Exactly solvable pieces for the mixed-spin (3/2, 1) Heisenberg model on the star lattice with centred triangles, J = (1, 3/4, 1/2)

Spins 3/2 (A sites) and 1 (B sites) sit on the infinite star lattice with centred triangles. Its 2D cell has eight sites (A1 to A6, B1, B2), and A6(0,−1) is A6 shifted by (0,−1) cells. Each cell's 15 bonds form three symmetry classes:
class 1, J₁ = 1: A1–A2, A1–A3, A2–A3, A4–A5, A4–A6, A5–A6 (making triangles)
class 2, J₂ = 3/4: A1–A6(0,−1), A2–A4, A3–A5(−1,0) (making dimers)
class 3, J₃ = 1/2: A1–B1, A2–B1, A3–B1, A4–B2, A5–B2, A6–B2 (spokes, making three-arm stars)
H = Σ J Sᵢ·Sⱼ counts each bond once, with ħ = 1. Bound the ground-state energy per site, e.

Decimal bounds are rounded outwards (lower ones down, upper ones up). Gaps and percentages come from the printed numbers.

Let cₖ be the mean of ⟨S·S⟩ over class k. The classes have 3/4, 3/8 and 3/4 bonds per site, so e = (3/4)c₁ + (9/32)c₂ + (3/8)c₃. An operator inequality on a small piece, averaged over its symmetry copies, constrains c₁, c₂ and c₃ in any state. Minimizing e under such constraints gives a lower bound. A piece's sites are numbered as listed, and a sum of spins shares its letter with its quantum number.

Single bonds allow −15/4 ≤ c₁, c₂ ≤ 9/4 for spins 3/2 and 3/2 and −5/2 ≤ c₃ ≤ 3/2 for spins 1 and 3/2, so e ≥ −615/128, with the optimum c = (−15/4, −15/4, −5/2).

Stars.
(a) On the three-arm star {A1, B1, A2, A3}, K = S₂+S₃+S₄ and T = S₁+K give S₁·K = (1/2)T(T+1) − (1/2)K(K+1) − 15/8, with minimum −15/2 at (K, T) = (4, 5/2) (next −6 at (3, 3/2), then −9/2 at (2, 1/2)). Its bonds 1–3, 1–4 (class 1) and 1–2 (class 3) give 2c₁ + c₃ ≥ −15/2, which the last optimum's −10 violates.
(b) On the four-arm star {A1, B1, A2, A3, A6(0,−1)}, K = S₂+S₃+S₄+S₅ and T = S₁+K give S₁·K = (1/2)T(T+1) − (1/2)K(K+1) − 15/8, with minimum −39/4 at (K, T) = (11/2, 4) (next −33/4 at (9/2, 3), then −27/4 at (7/2, 2)). Its bonds 1–3, 1–4 (class 1), 1–5 (class 2) and 1–2 (class 3) give 2c₁ + c₂ + c₃ ≥ −39/4, which the last optimum's −55/4 violates.
By (a) and (b), e = (3/32)(2c₁ + c₃) + (9/32)(2c₁ + c₂ + c₃) ≥ −45/64 − 351/128 = −441/128, now at c = (−3, −9/4, −3/2).

Simplices.
(c) On the triangle {A1, A2, A3}, T = S₁+S₂+S₃ gives S₁·S₂ + S₁·S₃ + S₂·S₃ = (1/2)T(T+1) − 45/8, with minimum −21/4 at T = 1/2 (next −15/4 at 3/2, then −5/4 at 5/2). Its three bonds of class 1 give 3c₁ ≥ −21/4, which the last optimum's −9 violates.
(d) On the tetrahedron {B1, A1, A2, A3}, T = S₁+S₂+S₃+S₄ gives S₁·S₂ + S₁·S₃ + S₁·S₄ + S₂·S₃ + S₂·S₄ + S₃·S₄ = (1/2)T(T+1) − 53/8, with minimum −25/4 at T = 1/2 (next −19/4 at 3/2, then −9/4 at 5/2). Its bonds 2–3, 2–4, 3–4 (class 1) and 1–2, 1–3, 1–4 (class 3) give 3c₁ + 3c₃ ≥ −25/4, which the last optimum's −27/2 violates.
By c₂ ≥ −15/4, (c) and (d), e = (9/32)c₂ + (1/8)(3c₁) + (1/8)(3c₁ + 3c₃) ≥ −135/128 − 21/32 − 25/32 = −319/128, now at c = (−7/4, −15/4, −1/3).

Complete multipartite pieces gain nothing, as c = (−7/4, −15/4, −1/3) still satisfies both inequalities kept for these pieces: 2c₁ + 2c₃ ≥ −10, from equal weights on the square {B1, A3, A1, A2} (opposite corners first); and 3c₁ + 2c₃ ≥ −31/4, from equal weights on the braced square {A1, A2, B1, A3}.

Pieces with weighted inner bonds.
(e) On the tailed triangle {A1, A6(0,−1), A2, A3}, K = S₃+S₄, L = S₂+K and T = S₁+L give 4S₁·L + 3S₃·S₄ = 2T(T+1) − 2L(L+1) + (3/2)K(K+1) − 75/4, with minimum −117/4 at (K, L, T) = (1, 5/2, 1) and (2, 7/2, 2) (next −105/4 at (0, 3/2, 0) and (3, 9/2, 3)). Its bonds 1–3, 1–4, 3–4 (class 1) and 1–2 (class 2), counted with their weights, give 11c₁ + 4c₂ ≥ −117/4, which the last optimum's −137/4 violates.
(f) On the 5-site piece {A1, A6(0,−1), B1, A2, A3}, K = S₃+S₄+S₅, L = S₂+K and T = S₁+L give 4S₁·L + 3(S₃·S₄ + S₃·S₅ + S₄·S₅) = 2T(T+1) − 2L(L+1) + (3/2)K(K+1) − 87/4, with minimum −129/4 at (K, L, T) = (1, 5/2, 1) and (2, 7/2, 2) (next −117/4 at (0, 3/2, 0) and (3, 9/2, 3)). Its bonds 1–4, 1–5, 4–5 (class 1), 1–2 (class 2) and 1–3, 3–4, 3–5 (class 3), counted with their weights, give 11c₁ + 4c₂ + 10c₃ ≥ −129/4, which the last optimum's −451/12 violates.
By c₂ ≥ −15/4, (e) and (f), e = (3/352)c₂ + (27/880)(11c₁ + 4c₂) + (3/80)(11c₁ + 4c₂ + 10c₃) ≥ −45/1408 − 3159/3520 − 387/320 = −15057/7040, now at c = (−57/44, −15/4, −3/10).

Trial states give upper bounds.
Point the spins in a plane, with A1 at 0°, A2 at 135°, A3 at 225°, A4 at 315°, A5 at 90°, A6 at 180°, B1 at 0°, B2 at 315°, and turn them by 45° and 0° per cell along the two axes. Then c₁ = (3/4)cos 90° + (3/2)cos 135°, c₂ = (9/4)cos 180° and c₃ = (1/2)cos 0° + cos 135°, so e ≤ −1.5059.
Put A3, A4, A6 and B1 down and A1, A2, A5 and B2 up in every cell. Then 4 of 6, 3 of 3 and 4 of 6 bonds are antiparallel, so c = (−3/4, −9/4, −1/2) and e ≤ −177/128 < −1.3828.
On each antiparallel bond, with i up and j down, now apply exp(−2iθ SˣᵢSʸⱼ), and write s = sin θ, u = cos θ. These gates commute, and a partner of spin S shortens a site's mean spin by u^(2S). Summing 2S over a site's partners gives m = 8 (A1, A2, A4, A6), 9 (A3, A5) and 6 (B1, B2). With g = uᵐ⁻¹, a gated bond's ⟨S·S⟩ is multiplied by gᵢgⱼ + s(gᵢ + gⱼ), and any other's by u^(2S) for each partner that its ends don't share:
  c₁ = (3/4)u⁶ − (3/2)u¹⁵ − (3/2)su⁷ − (3/2)su⁸
  c₂ = −(3/2)u¹⁴ − (3/4)u¹⁶ − 3su⁷ − (3/2)su⁸
  c₃ = (1/2)u³ − u¹² − su⁵ − su⁷
At s = 0.14, c ≈ (−0.9763, −2.5320, −0.6665) and e ≤ −1.6942.
Or isolate the tetrahedra {B1, A1, A2, A3} and {B2, A4, A5, A6}, repeated in every cell. Rotation-averaged ground states make all other bonds vanish. On {B1, A1, A2, A3}, K = S₂+S₃+S₄ and T = S₁+K give (1/2)S₁·K + S₂·S₃ + S₂·S₄ + S₃·S₄ = (1/4)T(T+1) + (1/4)K(K+1) − 49/8, with minimum −23/4 at (K, T) = (1/2, 1/2). So e ≤ (−2 × 23/4)/8 = −23/16 = −1.4375.

Each row keeps the pieces above it, except in the last column. Gaps run from the exact fractions above to the −1.6942 of the gated state, relative to its magnitude.
pieces added | inequalities kept for these pieces (the strongest for each left side) | e ≥ | gap | e ≥ from these and single bonds
single bonds | 6 | −4.8047 | 184% | −4.8047
stars | 9 | −3.4454 | 103% | −3.4454
simplices | 3 | −2.4922 | 47% | −2.4922
complete multipartite pieces | 2 | −2.4922 | 47% | −3.1797
pieces with weighted inner bonds | 76 | −2.1388 | 26% | −2.1388
The last column also rests on:
  for complete multipartite pieces, e = (9/32)c₂ + (1/8)(−c₃) + (1/4)(3c₁ + 2c₃) ≥ −135/128 − 3/16 − 31/16 = −407/128
Of the inequalities kept in all rows together, 82 aren't printed above, as no bound in the table needs them.

So −2.1388 ≤ e ≤ −1.6942. The gated state leaves slack 1.2180 in c₂ ≥ −15/4, 8.3827 in (e) and 4.7177 in (f). Multiplied by 3/352, 27/880 and 3/80, that is 2%, 58% and 40% of the gap of 0.4446. With e ≤ −1.6942, single bonds and the lettered inequalities force −1.750 ≤ c₁ ≤ 0.022; c₂ ≤ −0.912; −1.749 ≤ c₃ ≤ 0.886.

Varying J₂ alone needs no new inequality. The bound is then a broken line:
J₂ | optimal c | e ≥
0 to 2/5 | (−7/4, −29/12, −1/3) | −23/16 − (29/32)J₂
2/5 to 8/11 | (−7/4, −5/2, −3/10) | −57/40 − (15/16)J₂
8/11 to 2 | (−57/44, −15/4, −3/10) | −477/440 − (45/32)J₂